Bounds on the magnetization curve of the spin-1 Heisenberg antiferromagnet on the Cairo pentagonal lattice, J = (1/2, 1)

Spins 1 sit on the infinite Cairo pentagonal lattice (the dual of the tiling 3².4.3.4). Its 2D cell has six sites (A1, A2, B1 to B4), and B2(0,−1) is B2 shifted by (0,−1) cells. Each cell's ten bonds form two symmetry classes:
class 1, J₁ = 1/2: A1–B1, A1–B2(0,−1), A1–B3, A1–B4, A2–B1(1,0), A2–B2, A2–B3, A2–B4(1,1) (making a connected net)
class 2, J₂ = 1: B1–B2, B3–B4(1,0) (making dimers)
H = Σ J Sᵢ·Sⱼ − h Σ Sᶻᵢ counts each bond once, with ħ = 1. Bound the ground-state energy per site e at every h ≥ 0, and the field h* at which all spins become polarized.

Decimal bounds and ranges are rounded outwards (lower ends down, upper ends up), the cone's coefficient of sin²θ up and its highest h down. Gaps and the trial energy's size come from the rounded bounds.

Let c₁, c₂ be the mean of ⟨S·S⟩ over each class, and m that of ⟨Sᶻ⟩, which by site letter is m = (1/3)m(A) + (2/3)m(B). Then e = (2/3)c₁ + (1/3)c₂ − hm. A piece with total spin T has Tᶻ ≤ T, so any rising line under its levels, plotted against T, is an operator inequality in Tᶻ. Averaged over the piece's symmetry copies, it holds for these means in any state. S₁, S₂, … are a piece's spins as listed, and a sum of spins shares its letter with its quantum number.

The bond A1–B1 has levels −2, −1, 1 at T = 0, 1, 2, so c₁ ≥ max[−2, m(A) + m(B) − 2, 2m(A) + 2m(B) − 3].
The bond B1–B2 likewise gives c₂ ≥ max[−2, 2m(B) − 2, 4m(B) − 3].
(a) On the three-arm star {B1, A1, B2, A2(−1,0)}, K = S₂+S₃+S₄ and T = S₁+K give S₁·K = (1/2)T(T+1) − (1/2)K(K+1) − 1. Its lowest level for each T is −2, −3, −4, −1, 3 at T = 0, 1, 2, 3, 4, and Tᶻ averages to 2m(A) + 2m(B). So
  2c₁ + c₂ ≥ max[−4, 6m(A) + 6m(B) − 10, 8m(A) + 8m(B) − 13].

Minimizing e under these, with c₁ ≤ 1, c₂ ≤ 1, |m(A)| ≤ 1 and |m(B)| ≤ 1, gives a broken line:
h | optimal c₁, c₂ | optimal m(A), m(B) | e ≥
0 to 2 | −1, −2 | 1, 0 | −4/3 − (1/3)h
2 to 4 | −1, −1 | 1/2, 1/2 | −1 − (1/2)h
above 4 | 1, 1 | 1, 1 | 1 − h
As e is concave in h, and its slope is at least −1, only the corners need proof, each by a positive combination of the inequalities:
  h = 0: e = (1/3)(2c₁ + c₂) ≥ −4/3
  h = 2: e = (2/3)(c₁ − m(A) − m(B)) + (1/3)(c₂ − 2m(B)) ≥ −4/3 − 2/3 = −2
  h = 4: e = (2/3)(c₁ − 2m(A) − 2m(B)) + (1/3)(c₂ − 4m(B)) ≥ −2 − 1 = −3

Trial states give upper bounds. In the cone state the spins have azimuth 0° at A1, 90° at A2, 135° at B1, 315° at B2, 225° at B3, 225° at B4, advancing by 180° and 180° per cell along the axes, and one polar angle θ. So e ≤ −0.8047 sin²θ + cos²θ − h cos θ, which is least at cos θ ≈ 0.2771 h, up to 1.
State 1 has each class-2 bond at its lowest level with T = Tᶻ = 0, and the other spins up: c₁ = 0, c₂ = −2 and m = 1/3, so e ≤ −2/3 − (1/3)h.
State 2 has all spins up: c₁ = 1, c₂ = 1 and m = 1, so e ≤ 1 − h.

The pieces are added one at a time below. Gaps are relative to 0.804, the size of the trial energy at h = 0. The last column is what the inequalities allow once e is at most the trial energy, before that is rounded.
h | e ≥ from bonds | with (a) | e ≤ | gap | m over its saturated value
0 | −2.000 | −1.334 | −0.804 (cone) | 66% | ≤ 0.55
1 | −2.000 | −1.667 | −1.000 (state 1) | 83% | ≤ 0.67
2 | −2.000 | −2.000 | −1.358 (cone) | 80% | 0.01 to 0.83
3 | −2.500 | −2.500 | −2.051 (cone) | 56% | 0.23 to 0.95

Above h = 4 the lower bound equals the polarized state's energy, so h* ≤ 4. The cone is lower than that state up to h = 3.609. Small tilts εu, with u = −2, 2, 3, −3, 0, 0 on A1, A2, B1, B2, B3, B4 and reversed with each step along the first or second axis, do better. As Σ(uᵢ − uⱼ)² is 116 and 36 by class, they change a cell's energy by ε²/2 times hΣSᵢuᵢ² − ΣJSᵢSⱼ(uᵢ − uⱼ)² = 26h − 94, which is negative for h < 47/13. So 3.615 ≤ h* ≤ 4.000.